Bounds on the spin states of a triangle of two-orbital ions with six electrons

The cluster has six orbitals and six electrons, with model parameters in eV:
- ions A and C: orbitals a and b at ε = 0, with a raised by 0.3; U = 2.5, J = 0.5
- ion B: orbitals a and b at ε = 0, with a raised by 0.3; U = 2.5, J = 0.5
Each atom has Σ εᵢnᵢ + U Σ nᵢ↑nᵢ↓, plus Kanamori's (U − 5J/2)nᵢnⱼ − 2J Sᵢ·Sⱼ + J(c†ᵢ↑c†ᵢ↓cⱼ↓cⱼ↑ + h.c.) for each pair of its orbitals. The hopping −t Σσ (c†ᵢσ cⱼσ + h.c.) has t = 0.2 for A(a)–B(a), B(a)–C(a) and A(a)–C(a); t = 0.1 for A(b)–B(b), B(b)–C(b) and A(b)–C(b).

E(S) is this finite model's lowest energy with total spin S, measured from 3.9 eV, the rounded minimum without hopping. Which spin is lowest, and how much of the Hilbert space does a proof need?

Bounds are rounded outwards (lower ones down, upper ones up, after a tiny safety margin that can shift even round values). Unless stated otherwise, differences and percentages come from the printed numbers.

Write n(s) for an atom with n electrons and spin s. The atomic multiplets used below are
- A and C: 0(0) at 0; 1(1/2) at 0 and 0.3; 2(1) at 1.3; 2(0) at 2.217, 2.3 and 3.383; 3(1/2) at 5.3 and 5.6; 4(0) at 10.6
- B: 1(1/2) at 0.3; 2(1) at 1.3; 2(0) at 2.217, 2.3 and 3.383; 3(1/2) at 5.3

Sort the states of spin S into classes by the multiplet on each atom, merging classes that differ by a symmetry of the bond pattern. If a state's parts have lengths xₖ, then ⟨H⟩ ≥ Σ fₖxₖ² − 2Σ τₖₗxₖxₗ, where fₖ is class k's atomic energy and τₖₗ, for l < k, is the norm of the hopping between two classes. So this comparison matrix's lowest eigenvalue bounds E(S) from below. H also conserves the parity of the electron count in each of {A(a), B(a), C(a)} and {A(b), B(b), C(b)}, so each parity sector can have its own matrix, and E(S) is at least the least of their bounds. Numerically a lowest state lies in (odd, odd) for S = 0 and 3. There the matrix has 17 classes for S = 0 and one class for S = 3. Hopping within a class lowers f by the amount shown.

class | A B C | f | τ to earlier rows, S = 0 | τ to earlier rows, S = 3 | x² at the bound, S = 0 | true weight
1 | 2(1) 2(1) 2(1) | 0 | – | – | 0.954 | 0.969
2 | 2(1) 2(1) 2(0) | 1 | – | no such state | 0.006 | <10⁻⁵
3 | 2(0) 2(0) 2(0) | 2.834 | – | no such state | <10⁻⁵ | <10⁻⁵
4 | 2(0) 2(0) 2(0) | 3 | – | no such state | 0.00001 | <10⁻⁵
5 | 3(1/2) 2(1) 1(1/2) | 5.3 + 1.3 + 0.3 − 3.9 = 3 | 0.245 to 1, 0.173 to 2, 0.0866 within | no such state | 0.008 | 0.006
6 | 3(1/2) 2(1) 1(1/2) | 5.6 + 1.3 − 3.9 = 3 | 0.490 to 1, 0.346 to 2, 0.173 within | no such state | 0.031 | 0.025
7 | 3(1/2) 2(0) 1(1/2) | 3.617 | 0.326 to 3, 0.121 to 5, 0.0603 to 6, 0.200 within | no such state | 0.00005 | 0.00003
8 | 2(0) 2(0) 2(0) | 4 | 0.148 to 7 | no such state | 0.00001 | <10⁻⁵
9 | 3(1/2) 2(0) 1(1/2) | 5.3 + 2.3 + 0.3 − 3.9 = 4 | 0.173 to 2, 0.171 to 3, 0.173 to 4, 0.173 to 5, 0.0697 to 7, 0.283 to 8, 0.0866 within | no such state | 0.00008 | 0.00001
10 | 3(1/2) 2(0) 1(1/2) | 5.6 + 2.3 − 3.9 = 4 | 0.346 to 2, 0.0857 to 3, 0.346 to 4, 0.346 to 6, 0.0348 to 7, 0.141 to 8, 0.173 within | no such state | 0.0006 | 0.0002
11 | 3(1/2) 2(0) 1(1/2) | 4.217 | 0.184 to 3, 0.213 to 5, 0.107 to 6, 0.261 to 8, 0.123 to 9, 0.0615 to 10, 0.0642 within | no such state | 0.0001 | 0.00006
12 | 3(1/2) 2(0) 1(1/2) | 4.783 | 0.213 to 5, 0.107 to 6, 0.113 to 7, 0.261 to 8, 0.123 to 9, 0.0615 to 10, 0.0642 within | no such state | 0.00008 | 0.00005
13 | 2(0) 2(0) 2(0) | 5.166 | 0.171 to 9, 0.0857 to 10, 0.184 to 12 | no such state | <10⁻⁵ | <10⁻⁵
14 | 3(1/2) 2(0) 1(1/2) | 5.383 | 0.121 to 5, 0.0603 to 6, 0.148 to 8, 0.0697 to 9, 0.0348 to 10, 0.113 to 11, 0.326 to 13, 0.200 within | no such state | 0.00002 | 0.00001
15 | 3(1/2) 3(1/2) 0(0) | 7 | 0.245 to 5, 0.122 to 6, 0.0493 to 7, 0.141 to 9, 0.0707 to 10, 0.174 to 11, 0.0870 to 12, 0.0985 to 14 | no such state | 0.00005 | 0.00002
16 | 4(0) 1(1/2) 1(1/2) | 7 | 0.245 to 5, 0.122 to 6, 0.0985 to 7, 0.141 to 9, 0.0707 to 10, 0.0870 to 11, 0.174 to 12, 0.0493 to 14 | no such state | 0.00005 | 0.00004
17 | 4(0) 2(0) 0(0) | 9 | 0.283 to 9, 0.141 to 10, 0.300 to 15, 0.300 to 16 | no such state | <10⁻⁵ | <10⁻⁵

With their entries unrounded, the matrices' lowest eigenvalues are at least −0.1103 and −0.0001. Next, keep all states below a cut in f. Alone they give an upper bound. Keeping their coupling to the rest, whose own block is replaced by floors from its comparison matrix, gives a lower bound. For S = 0 the cuts keep 4, 23 and 132 of 175 states. The last row is a verified diagonalization, and the others took 0.6 s in all.

method | E(0) | E(1) | E(2) | E(3)
classes by charge alone | ≥ −0.148 | ≥ −0.151 | ≥ −0.095 | ≥ −0.001
classes by multiplet | ≥ −0.111 | ≥ −0.101 | ≥ −0.058 | ≥ −0.001
classes by multiplet and parity | ≥ −0.111 | ≥ −0.101 | ≥ −0.058 | ≥ −0.001
cut at 1 eV | [−0.111, 0.001] | [−0.101, 0.001] | [−0.058, 0.001] | [−0.001, 0.001]
cut at 3 eV | [−0.111, 0.001] | [−0.101, 0.001] | [−0.056, 0.001] | [−0.001, 0.001]
cut at 6 eV | [−0.099, −0.098] | [−0.084, −0.083] | [−0.051, −0.050] | [−0.001, 0.001]
all states | [−0.0988, −0.0987] | [−0.0838, −0.0837] | [−0.0507, −0.0506] | [−0.0001, 0.0001]

For S = 0 the multiplet bound in the sector shown misses the last row's upper end by 0.0116 eV, or 12% of |E(0)|, which measures the gain from hopping. Making the true state's couplings between classes all negative accounts for 1% of the unrounded slack; that part is interference around loops of classes. The ground state is a singlet, and the triplet is 14.9 to 15.1 meV higher. Given its upper bound, the rows down to the cut at 6 eV already exclude the other spins shown.

With every hopping scaled, the bound by multiplet and parity and a numerical eigenvector give these brackets.

factor | E(0) | E(1) | E(2) | E(3) | width/|E(0)|
0.25 | [−0.00635, −0.00624] | [−0.00535, −0.00521] | [−0.00322, −0.00312] | [−0.00001, 0.00001] | 1.8%
0.5 | [−0.0260, −0.0249] | [−0.0223, −0.0208] | [−0.01330, −0.01253] | [−0.00001, 0.00001] | 4.4%
1.5 | [−0.270, −0.218] | [−0.269, −0.189] | [−0.143, −0.115] | [−0.00001, 0.00001] | 24%
2 | [−0.526, −0.381] | [−0.574, −0.336] | [−0.276, −0.208] | [−0.00001, 0.00001] | 38%